Magnetization curves of an Ising model on the breathing kagome lattice, with J₁, J₂, J₃ and J₄′

The infinite breathing kagome lattice has sites (0,0), (2,0), (0,2), repeated with periods (5,0) and (0,5), with metric R² = x² + xy + y². Each site has a spin σ = ±1, and H = Σ J σᵢσⱼ, counting each pair once, with couplings labelled by symmetry class.

class | R² | example | pairs per site
1 | 4 | (0,0) to (2,0) | 1
2 | 9 | (−3,0) to (0,0) | 1
3 | 19 | (−3,0) to (0,2) | 2
4′ | 25 | (0,2) to (5,2) | 1

Bound the least energy per site E₀ at each magnetization M from 0 to 1, for (J₁, J₂, J₃, J₄′) = (10, −4, 1, −1), (8, 7, 5, 5), (12, 6, 6, 13), (4, −2, 1, −3) and (10, −7, 2, −9).

With spatial averages M = ⟨σ⟩ and C = ⟨σᵢσⱼ⟩, the energy per site is E = J₁C₁ + J₂C₂ + 2J₃C₃ + J₄′C₄′. An inequality that holds in every state of a small cluster can be averaged over all the cluster's symmetry images. That makes it a linear constraint on these moments in any configuration, periodic or not. Below, a, b, c, … are the values on a cluster's sites, in order, and brackets give the classes of their pairs. Coexisting domains of two structures attain the chord between their points (M, E). Kanamori's method proves a chord to be E₀ by writing E minus the chord as a sum of nonnegative terms.

For (10, −4, 1, −1), E = 10C₁ − 4C₂ + 2C₃ − C₄′. A search of periodic cells suggests these structures, with moments (M, C₁, C₂, C₃, C₄′):
I: σ = +1 only where x − y ≡ 0 mod 3 (9-site cell); (−1/3, −1/3, 1, −1/3, −1/3); E = −23/3
II: σ = −1 only where x − y ≡ 0 mod 3 (9-site cell); (1/3, −1/3, 1, −1/3, −1/3); E = −23/3
III: σ = +1 everywhere; (1, 1, 1, 1, 1); E = 7

On the triangle a (2,0), b (5,0), c (0,5) [ab in class 2; ac in 3; bc in 4′], ⟨(a−b+c)²⟩ = 3 − 2C₂ + 2C₃ − 2C₄′ ≥ 1, as the sum is odd, so L₁ = 1 − C₂ + C₃ − C₄′ ≥ 0.
On the triangle a (0,0), b (−5,2), c (0,2) [ac in 1; ab in 3; bc in 4′], (a+b+c)² ≥ 1 gives L₂ = 1 + C₁ + C₃ + C₄′ ≥ 0.
On (0,0), (2,0), (0,2) [all pairs in class 1], (a+b+c)² ≥ 1 gives L₃ = 1 + 3C₁ ≥ 0.
Chord I–II is exact, as E + 23/3 = (3/2)L₁ + (1/2)L₂ + (19/6)L₃ + (5/2)(1 − C₂) ≥ 0.
On (0,2), (5,2) [in class 4′], L₄ = ⟨(1−a)(1−b)⟩ = 1 − 2M + C₄′ ≥ 0.
On (0,0), (2,0) [in class 1], L₅ = ⟨(1−a)(1−b)⟩ = 1 − 2M + C₁ ≥ 0.
Chord II–III is exact, as E − (22M − 15) = 2L₁ + L₄ + 10L₅ + 2(1 − C₂) ≥ 0.

So in a field, with energy E − hM, M = 1/3 for 0 < h < 22 and M = 1 for h > 22. A linear program at fixed M also bounds E₀, starting from the range that the one-site moment leaves each term alone (Fréchet's inequalities). The table gives its bound at the M of II as larger clusters are admitted, and the gap there, relative to the 76/9 by which II beats a random arrangement with the same M, which has E = 7/9.

M | 1/3 | gap
each term alone (Fréchet) | −9 | 16%
plus L on ≤ 3 sites | −23/3 | 0

For (8, 7, 5, 5), E = 8C₁ + 7C₂ + 10C₃ + 5C₄′. The candidates are:
IV: σ = −1 only where 2x + y ≡ 2, 4, 7 mod 10 (6-site cell); (0, −1/3, −1/3, −1/3, 1/3); E = −20/3
V: σ = −1 only where y ≡ 2 mod 5 (3-site cell); (1/3, −1/3, −1/3, −1/3, 1); E = −10/3
VI: σ = −1 only where 2x + y ≡ 0 mod 10 (6-site cell); (2/3, 1/3, 1/3, 1/3, 1/3); E = 10
III: M = 1, E = 30

On (0,−3), (−3,0), (0,0) [all pairs in class 2], (a+b+c)² ≥ 1 gives L₆ = 1 + 3C₂ ≥ 0.
On a (2,0), b (5,0), c (0,2), d (5,2), e (0,5), f (2,5) [ac, bd, ef in 1; ab, ce, df in 2; ad, ae, bc, bf, cf, de in 3; af, be, cd in 4′], ⟨(a+b+c+d+e+f−1)²⟩ = 7 − 12M + 6C₁ + 6C₂ + 12C₃ + 6C₄′ ≥ 1, so L₇ = 1 − 2M + C₁ + C₂ + 2C₃ + C₄′ ≥ 0.
Chord IV–V is exact, as E − (10M − 20/3) = L₃ + (2/3)L₆ + 5L₇ ≥ 0.
On (−3,0), (0,0) [in class 2], L₈ = ⟨(1−a)(1−b)⟩ = 1 − 2M + C₂ ≥ 0.
On the sites of L₇, ⟨(a+b+c+d+e+f−3)²⟩ = 15 − 36M + 6C₁ + 6C₂ + 12C₃ + 6C₄′ ≥ 1, so L₉ = 7 − 18M + 3C₁ + 3C₂ + 6C₃ + 3C₄′ ≥ 0.
Chord V–VI is exact, as E − (40M − 50/3) = 3L₅ + 2L₈ + (5/3)L₉ ≥ 0.
On (−3,0), (0,2) [in class 3], L₁₀ = ⟨(1−a)(1−b)⟩ = 1 − 2M + C₃ ≥ 0.
Chord VI–III is exact, as E − (60M − 30) = 5L₄ + 8L₅ + 7L₈ + 10L₁₀ ≥ 0.
So M = 0 for 0 < h < 10, M = 1/3 for 10 < h < 40, M = 2/3 for 40 < h < 60 and M = 1 for h > 60. At M = 0 the linear program's bound, with Fréchet's inequalities always kept, drops from −20/3 to −26/3 without L₃, −8 without L₆ and −40/3 without L₇. No other single L matters there.

For (12, 6, 6, 13), E = 12C₁ + 6C₂ + 12C₃ + 13C₄′. The candidates are:
VII: σ = −1 only at (5,−3), (−3,0), (0,0), (5,0), (0,2), (2,5), with periods (10,0), (0,10) (12-site cell); (0, −1/3, −1/3, 1/3, −1); E = −15
VIII: σ = −1 only where 2x + y ≡ 0, 9 mod 10 (6-site cell); (1/3, −1/3, −1/3, 1/3, −1/3); E = −19/3
VI: M = 2/3, E = 43/3
III: M = 1, E = 43

Chord VII–VIII is exact, as E − (26M − 15) = 2L₃ + 7L₄ + 6L₇ ≥ 0.
Chord VIII–VI is exact, as E − (62M − 27) = 7L₄ + 6L₅ + 2L₉ ≥ 0.
Chord VI–III is exact, as E − (86M − 43) = 13L₄ + 12L₅ + 6L₈ + 12L₁₀ ≥ 0.
So M = 0 for 0 < h < 26, M = 1/3 for 26 < h < 62, M = 2/3 for 62 < h < 86 and M = 1 for h > 86.

For (4, −2, 1, −3), E = 4C₁ − 2C₂ + 2C₃ − 3C₄′. The candidates are:
IX: σ = +1 only where y ≡ 2 mod 5 (3-site cell); (−1/3, −1/3, −1/3, −1/3, 1); E = −13/3
V: M = 1/3, E = −13/3
III: M = 1, E = 1

Chord IX–V is exact, as E + 13/3 = 2L₁ + (4/3)L₃ + (1 − C₄′) ≥ 0.
Chord V–III is exact, as E − (8M − 7) = 2L₁ + 4L₅ + (1 − C₄′) ≥ 0.
So M = 1/3 for 0 < h < 8 and M = 1 for h > 8. At M = 1/3 the linear program's bound drops from −13/3 to −7 without L₁. No other single L matters there.

For (10, −7, 2, −9), E = 10C₁ − 7C₂ + 4C₃ − 9C₄′. The candidates are:
X: σ = −1 only where x − y ≡ 0, 2, 3, 7, 8, 10, 13, 20, 27 mod 30 (18-site cell); (0, −1/3, 5/9, 1/9, 5/9); E = −106/9
XI: σ = −1 only at (−3,−5), (5,−5), (0,−3), (−3,0), (0,0), (−5,2), (0,2), (5,2), (−5,5), (−3,5), (0,5), (7,5), with periods (15,0), (0,15) (27-site cell); (1/9, −1/3, 5/9, 1/9, 5/9); E = −106/9
V: M = 1/3, E = −34/3
XII: σ = −1 only at (5,−5), (0,−3), (−13,0), (−3,0), (0,0), (−3,5), (0,7), (5,7), (0,10), with periods (10,10), (−10,20) (36-site cell); (1/2, 0, 2/3, 1/3, 2/3); E = −28/3
III: M = 1, E = −2

On (−3,0), (0,0), (0,2) [bc in 1; ab in 2; ac in 3], (b+c−a)² ≥ 1 gives L₁₁ = 1 + C₁ − C₂ − C₃ ≥ 0.
On the sites of L₂, (a−b+c)² ≥ 1 gives L₁₂ = 1 + C₁ − C₃ − C₄′ ≥ 0.
Chord X–XI is exact, as E + 106/9 = (20/3)L₁ + (22/9)L₃ + (1/3)L₁₁ + (7/3)L₁₂ ≥ 0.
On a (0,−5), b (2,−5), c (0,−3), d (−5,0), e (−3,0), f (0,0), g (2,0), k (−5,2), l (0,2), add these lines, whose means follow the arrows:
  −2(c + e + f) − 3(a + b + d + g + k + l) → −24M
  6(ab + ac + bc + de + dk + ek + fg + fl + gl) → 54C₁
  −2(ce + cf + ef) → −6C₂
  −3(ae + bf + cd + cg + el + fk) → −18C₃
  −6(ad + bg + kl) → −18C₄′
Over 2⁹ states the least sum is −36, so L₁₃ = 6 − 4M + 9C₁ − C₂ − 3C₃ − 3C₄′ ≥ 0.
Chord XI–V is exact, as E − (2M − 12) = (13/2)L₁ + (3/2)L₃ + L₁₂ + (1/2)L₁₃ ≥ 0.
On a cluster of 11 sites, optimized weights (not listed), checked on all 2¹¹ states, give L₁₄ = 15 − 12M + 18C₁ − 2C₂ − 7C₃ − 8C₄′ ≥ 0.
Chord V–XII is exact, as E − (12M − 46/3) = (19/3)L₁ + 4L₅ + (1/3)L₁₄ ≥ 0.
Chord XII–III is exact, as E − ((44/3)M − 50/3) = (20/3)L₁ + (22/3)L₅ + (1/3)L₁₁ + (7/3)L₁₂ ≥ 0.
So M = 1/9 for 0 < h < 2, M = 1/3 for 2 < h < 12, M = 1/2 for 12 < h < 44/3 and M = 1 for h > 44/3. At M = 0 the linear program's bound drops from −106/9 to −70/3 without L₁, −92/7 without L₃, −12 without L₁₁ and −37/3 without L₁₂. No other single L matters there.

The searches whose results were kept took 0.9 s.